Squares of spin sums for a Heisenberg magnet on two tetrahedra that share a corner

Site i has spin sᵢ and spin vector Sᵢ (ħ = 1). Enclose the lowest eigenvalue E₀ of
  (a) H = 4S₁·S₂ + 4S₁·S₃ + 4S₁·S₄ + 4S₂·S₃ + 3S₂·S₄ + 3S₃·S₄ + 3S₄·S₅ + 4S₄·S₆ + 3S₄·S₇ + 4S₅·S₆ + 4S₅·S₇ + 4S₆·S₇, with all spins 7/2
  (b) H = 2S₁·S₂ + 2S₁·S₃ + S₁·S₄ + 2S₂·S₃ + S₂·S₄ + S₃·S₄ + S₄·S₅ + S₄·S₆ + S₄·S₇ + 2S₅·S₆ + 2S₅·S₇ + 2S₆·S₇, with all spins 2
  (c) H = −S₁·S₂ − S₁·S₃ + 2S₁·S₄ − S₂·S₃ + 2S₂·S₄ + 2S₃·S₄ + 2S₄·S₅ + 2S₄·S₆ + 2S₄·S₇ + 2S₅·S₆ + 2S₅·S₇ + 2S₆·S₇, with all spins 1

Bounds are rounded outwards (lower ones down, upper ones up). Percentages come from the rounded numbers as printed, and those for product states are rounded up.

(a) Each Sᵢ² is a number, so any diagonal may be added to the matrix of couplings. The diagonal (5, 4, 4, 13/2, 4, 5, 4) makes it positive semidefinite:
  2H + 5S₁² + 4S₂² + 4S₃² + (13/2)S₄² + 4S₅² + 5S₆² + 4S₇² = (1/4)(4S₁ + 4S₂ + 4S₃ + 3S₄)² + (S₁ + S₄)² + (1/4)(3S₄ + 4S₅ + 4S₆ + 4S₇)² + (S₄ + S₆)².
So E₀ ≥ −[5·(63/4) + 4·(63/4) + 4·(63/4) + (13/2)·(63/4) + 4·(63/4) + 5·(63/4) + 4·(63/4)]/2 = −4095/16 = −255.9375. Not every square can vanish:
  (4S₁ + 4S₂ + 4S₃ + 3S₄)² ≥ 47/4. With A = S₁ + S₂ + S₃ and B = S₄ it equals 12(A + B)² + 4A² − 3B², which is least when A + B, A and B have the spins 1, 5/2 and 7/2.
  (3S₄ + 4S₅ + 4S₆ + 4S₇)² ≥ 47/4. With A = S₄ and B = S₅ + S₆ + S₇ it equals 12(A + B)² − 3A² + 4B², which is least when the spins are 1, 7/2 and 5/2.
This adds [(1/4)·(47/4) + (1/4)·(47/4)]/2, and E₀ ≥ −253.

For an upper bound, take coherent spins in a plane, with sites 1 to 7 at 0°, 0°, 180°, 180°, 0°, 0°, 180°. Each bond gives its coupling times sᵢsⱼ times a cosine. Leaving out any zeros, ⟨H⟩ = 49 + 49·(−1) + 49·(−1) + 49·(−1) + (147/4)·(−1) + 147/4 + (147/4)·(−1) + 49·(−1) + 147/4 + 49 + 49·(−1) + 49·(−1) = −196. For classical vectors of lengths sᵢ the same identity gives H ≥ −3185/16, so no product state is more than 1.6% deeper.

To do better, take the state with
  S₁ + S₆ (spin 7) and S₄ coupled to spin 7/2 up, with scalar product −28 and ⟨S₁ᶻ⟩ = ⟨S₆ᶻ⟩ = 28/9, ⟨S₄ᶻ⟩ = −49/18
  the singlets S₂·S₃ = S₅·S₇ = −63/4
In a group of sites at its largest spin p, Sᵢ acts as sᵢ/p times the group's spin, and an inner bond gives sᵢsⱼ. The moments follow from a rule: if spins p and q are coupled to total spin S with Sᶻ = S, the first has the mean z component [S(S+1) + p(p+1) − q(q+1)]/(2S + 2). A bond between separate factors of the state gives ⟨Sᵢᶻ⟩⟨Sⱼᶻ⟩. This gives ⟨H⟩ = 4·(−14) + 4·(−63/4) + 4·(−14) + 4·(−63/4) = −238.

Hence −253 ≤ E₀ ≤ −238, a gap of 6.3% of the trial energy's depth below the spectrum's mean (at 0).

(b) The diagonal (2, 2, 2, 1, 2, 2, 2) makes the couplings positive semidefinite:
  2H + 2S₁² + 2S₂² + 2S₃² + S₄² + 2S₅² + 2S₆² + 2S₇² = (1/2)(2S₁ + 2S₂ + 2S₃ + S₄)² + (1/2)(S₄ + 2S₅ + 2S₆ + 2S₇)².
So E₀ ≥ −[2·6 + 2·6 + 2·6 + 6 + 2·6 + 2·6 + 2·6]/2 = −39. Also
  (2S₁ + 2S₂ + 2S₃ + S₄)² ≥ 2. With A = S₁ + S₂ + S₃ and B = S₄ it equals 2(A + B)² + 2A² − B², which is least when the spins are 1, 1 and 2.
  (S₄ + 2S₅ + 2S₆ + 2S₇)² ≥ 2. With A = S₄ and B = S₅ + S₆ + S₇ it equals 2(A + B)² − A² + 2B², which is least when the spins are 1, 2 and 1.
This adds [(1/2)·2 + (1/2)·2]/2, and E₀ ≥ −38.

For an upper bound, take coherent spins in a plane, with sites 1 to 7 at 0°, 270°, 120°, 180°, 120°, 0°, 270°. Then ⟨H⟩ = 8·(−1/2) + 4·(−1) + 8·(−√3/2) + 4·(1/2) + 4·(1/2) + 4·(−1) + 8·(−1/2) + 8·(−√3/2) = −12 − 8√3 ≤ −25.8564. For classical vectors the same identity gives H ≥ −26, so no product state is more than 0.6% deeper.

To do better, take the state with
  S₃ + S₅ (spin 4) and S₄ coupled to spin 2 up, with scalar product −10 and ⟨S₃ᶻ⟩ = ⟨S₅ᶻ⟩ = 5/3, ⟨S₄ᶻ⟩ = −4/3
  the singlets S₁·S₂ = S₆·S₇ = −6
This gives ⟨H⟩ = 2·(−6) − 5 − 5 + 2·(−6) = −34.

Hence −38 ≤ E₀ ≤ −34, a gap of 12% of the trial energy's depth below the spectrum's mean (at 0).

(c) The diagonal (4, 4, 4, 8, 2, 2, 2) makes the couplings positive semidefinite:
  2H + 4S₁² + 4S₂² + 4S₃² + 8S₄² + 2S₅² + 2S₆² + 2S₇² = 2(S₄ + S₅ + S₆ + S₇)² + (2/3)(S₁ + S₂ + S₃ + 3S₄)² + (5/6)(2S₁ − S₂ − S₃)² + (5/2)(S₂ − S₃)².
So E₀ ≥ −[4·2 + 4·2 + 4·2 + 8·2 + 2·2 + 2·2 + 2·2]/2 = −26. Also
  (S₁ + S₂ + S₃ + 3S₄)² ≥ 6. With A = S₁ + S₂ + S₃ and B = S₄ it equals 3(A + B)² − 2A² + 6B², which is least when the spins are 1, 2 and 1.
  (2S₁ − S₂ − S₃)² ≥ 6. With A = S₁ and B = S₂ + S₃ it equals −2(A + B)² + 6A² + 3B², which is least when the spins are 2, 1 and 1.
  (S₂ − S₃)² ≥ 2. With A = S₂ and B = S₃ it equals −(A + B)² + 2A² + 2B², which is least when the spins are 2, 1 and 1.
This adds [(2/3)·6 + (5/6)·6 + (5/2)·2]/2, and E₀ ≥ −19.

For an upper bound, take coherent spins in a plane, with sites 1 to 7 at 0°, 0°, 0°, 180°, 300°, 0°, 120°. Then ⟨H⟩ = −1 − 1 + 2·(−1) − 1 + 2·(−1) + 2·(−1) + 2·(−1/2) + 2·(−1) + 2·(1/2) + 2·(1/2) + 2·(−1) + 2·(−1/2) = −13. For classical vectors the same identity gives H ≥ −13, so this is a classical ground state.

To do better, take the state with
  S₁ + S₂ + S₃ + S₅ (spin 4) and S₄ coupled to spin 3 up, with scalar product −5 and ⟨S₁ᶻ⟩ = ⟨S₂ᶻ⟩ = ⟨S₃ᶻ⟩ = ⟨S₅ᶻ⟩ = 15/16, ⟨S₄ᶻ⟩ = −3/4
  the singlet S₆·S₇ = −2
This gives ⟨H⟩ = −1 − 1 + 2·(−5/4) − 1 + 2·(−5/4) + 2·(−5/4) + 2·(−5/4) + 2·(−2) = −17.

Hence −19 ≤ E₀ ≤ −17, a gap of 12% of the trial energy's depth below the spectrum's mean (at 0). Numerically (uncertified) E₀ ≈ −17.0000, so the lower bound has all of the slack.